Three proposed lower bounds for Xe¹⁰⁺

In atomic units and in the continuum, 44 electrons around a fixed charge 54 have H = Σ (pᵢ²/2 − 54/rᵢ) + Σ 1/rᵢⱼ, with 946 pairs. E is the lowest energy.
Test these claims.
(a) 1/rᵢⱼ ≥ 1/(rᵢ + rⱼ) ≥ (1/rᵢ + 1/rⱼ)/4 reduces the nuclear charge by 43/4, and filling shells gives E ≥ −43.25²·(2 + 8/4 + 18/9 + 16/16)/2.
(b) The shells hold 2, 8, 18, 16. Drop the repulsion within each shell, and let the lower shells screen the nucleus: E ≥ −2·54²/2 − 8·52²/8 − 18·44²/18 − 16·26²/32.
(c) The repulsion is at least the Hartree energy, and so at least its tangent at a cloud with potential 44(1/r − 7.5/(e^(7.5r) − 1)), whose self-energy is below 44²·7.5/7. The screened levels sum to at least −5535.6, so E ≥ −5535.6 − 44²·7.5/7.

Final and intermediate bounds are rounded outwards (lower ones down, upper ones up) unless marked otherwise, with their coefficients rounded in the safe direction. The gap comes from the printed bounds.

1. A trial state. For this bound, take the filling 1s² 2p⁶ 2s² 3d¹⁰ 3s² 3p⁶ 4f¹⁴ 4s², which needn't be the atom's own. Average over determinants and drop exchange. By Newton's theorem each pair repels by at most ⟨1/r⟩ of its later member, so each subshell sees a point charge Z* and can be hydrogenic. Within a nodeless one there is a further factor 1 − C(4n, 2n)/16ⁿ, at most 5/8 for 1s, 0.73 for 2p, 0.78 for 3d and 0.81 for 4f. Some combination of hydrogenic 1s, 2s, 3s and 4s is orthogonal to the 1s, 2s and 3s already chosen, and serves as 4s with energy at most −Z*²/32; likewise for 2s, 3s and 3p.
1s²: Z* = 54 − 5/16 = 53.6875, energy −2·53.6875²/2 ≤ −2882
2p⁶: Z* = 54 − 2 − 2.5·0.73 = 50.175, energy −6·50.175²/8 ≤ −1888
2s²: Z* = 54 − 8 − 0.5 = 45.5, energy −2·45.5²/8 ≤ −517
3d¹⁰: Z* = 54 − 10 − 4.5·0.78 = 40.49, energy −10·40.49²/18 ≤ −910
3s²: Z* = 54 − 20 − 0.5 = 33.5, energy −2·33.5²/18 ≤ −124
3p⁶: Z* = 54 − 22 − 2.5 = 29.5, energy −6·29.5²/18 ≤ −290
4f¹⁴: Z* = 54 − 28 − 6.5·0.81 = 20.735, energy −14·20.735²/32 ≤ −188
4s²: Z* = 54 − 42 − 0.5 = 11.5, energy −2·11.5²/32 ≤ −8.2
The sum is −6807.2, and rounding up, E ≤ −6807.

2. A bound that holds. The bare shells give −1458·(2 + 8/4 + 18/9 + 16/16) = −10206. Let v = δ/(e^(δr) − 1). Lowering the centrifugal 1/r² to v² + δv makes −54v solvable (Eckart), with levels −(54/n − nδ/2)²/2 for all ℓ < n. Once n²δ ≥ 108 a level counts as 0, which is higher. Their filled sum is at least
S = −(54 − δ/2)² − 4(27 − δ)² − 9(18 − 3δ/2)² − 8(27/2 − 2δ)² = −10206 + 1188δ − 113δ²/2.
A cloud with potential Q(1/r − v) turns p²/2 − 54/r into Q/54 of the screened operator plus 1 − Q/54 of the bare one, and each is filled separately. The kernel (1 − e^(−μr))/r < 1/r is positive definite, and completing its square about a potential u(r)/r with u(0) = 0 gives Σ 1/rᵢⱼ ≥ Σ u(rᵢ)/rᵢ − ½∫(u′² + u″²/μ²)dr − 22μ. For u = Q(1 − rv) the integral term is Q²(δ + δ³/(5μ²))(15 − π²)/36, and (15 − π²)/36 < 1/7. The rows show the best Q from a scan of integers, and one other.
Q = 44, μ = 1.7δ: E ≥ (22/27)S − (5/27)·10206 − (1936/7 + 1936/(35·1.7²) + 44·1.7/2)δ ≥ −10206 + 634.8δ − 46.04δ², at least −8018 for δ = 6.9.
Q = 50, μ = 1.9δ: E ≥ (25/27)S − (2/27)·10206 − (2500/7 + 2500/(35·1.9²) + 44·1.9/2)δ ≥ −10206 + 681.2δ − 52.32δ², at least −7989 for δ = 6.5.

3. The claims.
(a) comes to −6547 (rounded down), and is false: the trial state lies at least 260 below it. The second inequality is reversed: at the radii 1/54 and 16/54 its sides are 3.18 and 14.3.
(b) comes to −7894, which the bounds here don't decide. The argument fails. A point charge at the nucleus can repel more than the electron that it stands for: 1/r₁₂ ≥ 1/r₂ fails whenever electron 1 is on the far side.
(c) comes to about −7610, which the bounds here don't decide. The argument fails. The Hartree energy counts 44²/2 pairs where there are 946, and knows nothing of exchange or correlation. Step 2 pays for that through μ.

Result: −7989 ≤ E ≤ −6807. The gap is 17.4% of the trial state's total binding, 6807.